Building a superpotential for a three-quarter-power potential for strangeonium, one function at a time

In the continuum in three dimensions, H = −2∇² + V(r), in GeV and GeV⁻¹, for two quarks of mass 0.5, with V(r) = −0.6/r^(3/4) + 0.3r^(3/4). Bound the lowest level E with ℓ = 2 and with ℓ = 4 by factorizing H. Errors are relative to the kinetic energy.

Bounds are rounded outwards (lower ones down, upper ones up). Errors come from the printed numbers, unless stated otherwise.

For ℓ = 2 and any φ(r), let A = d/dr − 3/r + φ. On reduced radial functions H = 2A†A + L, where L = V + 2(φ′ + 6φ/r − φ²), so E ≥ inf L (Barta), as A†A ≥ 0. If the solution of Au = 0 has a finite norm and energy, it gives the upper bound ⟨L⟩. Maximizing inf L is a convex problem. Of 30 candidate terms, each step adds the one that does best and can be rounded and proved in interval arithmetic, with near ties going to the shorter formula. A few of the others, picked by rank, are compared with it, using unrounded and uncertified optima. The tables give each step's bounds, L at a few radii, and the time to round and prove the lower bound. Errors are measured from the middle of the node count's interval.

1. Alone, r^(1/4) leaves an error of 11%. Using a constant instead would make it 1.7 times as large, and using 1/(20 + r) instead would make it 2.4 times as large. With φ = 0.32r^(1/4), L = 3.4/r^(3/4) − 0.2048√r + 0.3r^(3/4) ≥ 1.533, tightest at r ≈ 6.3. Here u = r³ exp(−0.256r^(5/4)).
2. Adding r/(400 + r²) removes 95% of the error. That gain would be 98% as large with r/√(400 + r²), 3.3% with 1/(10 + r) and under 1% with 1/r. With φ = 0.115r^(1/4) + 21.6r/(400 + r²), L = 0.8375/r^(3/4) − 0.02645√r + 0.3r^(3/4) + 302.4/(400 + r²) − 9.936r^(5/4)/(400 + r²) − 1019.52r²/(400 + r²)² ≥ 1.5888, tightest at r ≈ 7.9. Here u = r³ (400 + r²)^(−10.8) exp(−0.092r^(5/4)).
3. Adding r e^(−0.0025r²) removes 51% of the error. That gain would be 55% as large with r/√(400 + r²), 1.2% with 1/(20 + r) and under 1% with 1/r. With φ = 0.12r^(1/4) + 46r/(400 + r²) − 0.0624r e^(−0.0025r²), φ′ = 0.03/r^(3/4) − 46(20 + r)(r − 20)/(400 + r²)² + 0.000312(r² − 200)e^(−0.0025r²) and L ≥ 1.5902, tightest at r ≈ 8.5.
4. Adding r e^(−0.04r²) removes 88% of the error. That gain would be 36% as large with r/√(4 + r²). With φ = 0.091r^(1/4) + 48.5r/(400 + r²) − 0.062166r e^(−0.0025r²) + 0.00636r e^(−0.04r²), φ′ = 0.02275/r^(3/4) − 48.5(20 + r)(r − 20)/(400 + r²)² + 0.00031083(r² − 200)e^(−0.0025r²) + 0.0002544(25 − 2r²)e^(−0.04r²) and L ≥ 1.59137, tightest at r ≈ 3.5, 6.4 and 9.6.

A validated node count gives 1.591530639 < E < 1.591530640, with a kinetic energy near 0.519.
step | lower | error | upper | error | L(2) | L(4.6) | L(6.5) | L(8.7) | L(10) | time
1 | 1.533 | 11% | 1.5991 | 1.5% | 2.237 | 1.586 | 1.534 | 1.587 | 1.644 | 8 ms
2 | 1.5888 | 0.53% | 1.591630 | 0.019% | 1.6301 | 1.5897 | 1.5899 | 1.5896 | 1.5959 | 30 ms
3 | 1.5902 | 0.26% | 1.5915407 | 0.0019% | 1.6449 | 1.5904 | 1.5910 | 1.5903 | 1.5914 | 50 ms
4 | 1.59137 | 0.031% | 1.59153103 | 0.000075% | 1.6018 | 1.59150 | 1.59138 | 1.59142 | 1.59140 | 0.2 s

Refitting without one term multiplies the final unrounded error by ∞ (r^(1/4)), 26 (r/(400 + r²)), 14 (r e^(−0.0025r²)) and 7.8 (r e^(−0.04r²)). At step 4 the dual optimum (uncertified), the lowest-energy distribution that these terms can't rule out, puts probabilities 0.1637, 0.6126, 0.2232 and 0.0005 at r ≈ 3.50, 6.31, 9.72 and 23.1. Its ⟨r⟩ ≈ 6.62 and ⟨V⟩ ≈ 1.07 compare with the true 6.62 and 1.07.

For ℓ = 4, L = V + 2(φ′ + 10φ/r − φ²).

1. Alone, r^(1/4) leaves an error of 7.3%. Using a constant instead would make it 1.7 times as large, and using 1/(20 + r) instead would make it 2.5 times as large. With φ = 0.32r^(1/4), L = 5.96/r^(3/4) − 0.2048√r + 0.3r^(3/4) ≥ 2.091, tightest at r ≈ 9.0. Here u = r⁵ exp(−0.256r^(5/4)).
2. Adding r/√(400 + r²) removes 98% of the error. That gain would be 97% as large with r/(25 + r²). With φ = 0.108r^(1/4) + 0.8848r/√(400 + r²), L = 1.614/r^(3/4) − 0.023328√r + 0.3r^(3/4) + 19.4656/√(400 + r²) − 0.3822336r^(5/4)/√(400 + r²) − 1.56574208r²/(400 + r²) − 1.7696r²/(400 + r²)^(3/2) ≥ 2.13755, tightest at r ≈ 6.7 and 11. Here u = r⁵ exp(−0.0864r^(5/4) − 0.8848√(400 + r²)).
3. Adding r/(25 + r²) removes 30% of the error. That gain would be 54% as large with r^(3/8). With φ = 0.04r^(1/4) + 1.049r/√(400 + r²) + 0.59r/(25 + r²), φ′ = 0.01/r^(3/4) + 419.6/(400 + r²)^(3/2) − 0.59(5 + r)(r − 5)/(25 + r²)² and L ≥ 2.13782, tightest at r ≈ 6.8 and 11.

A validated node count gives 2.13846383 < E < 2.13846384, with a kinetic energy near 0.646.
step | lower | error | upper | error | L(4) | L(7.1) | L(9.3) | L(12) | L(20) | time
1 | 2.091 | 7.3% | 2.1456 | 1.1% | 2.546 | 2.129 | 2.092 | 2.149 | 2.552 | 10 ms
2 | 2.13755 | 0.14% | 2.138475 | 0.0017% | 2.1573 | 2.13767 | 2.13804 | 2.13776 | 2.2060 | 40 ms
3 | 2.13782 | 0.10% | 2.1384731 | 0.0014% | 2.14335 | 2.13784 | 2.13809 | 2.13811 | 2.2056 | 0.1 s

At step 3 the dual optimum (uncertified), the lowest-energy distribution that these terms can't rule out, puts probabilities 0.0005, 0.3980 and 0.6015 at r ≈ 1.23, 6.85 and 11.2. Its ⟨r⟩ ≈ 9.46 and ⟨V⟩ ≈ 1.49 compare with the true 9.45 and 1.49.

These factorizations alone put the excitation energy between 0.54628 and 0.54711.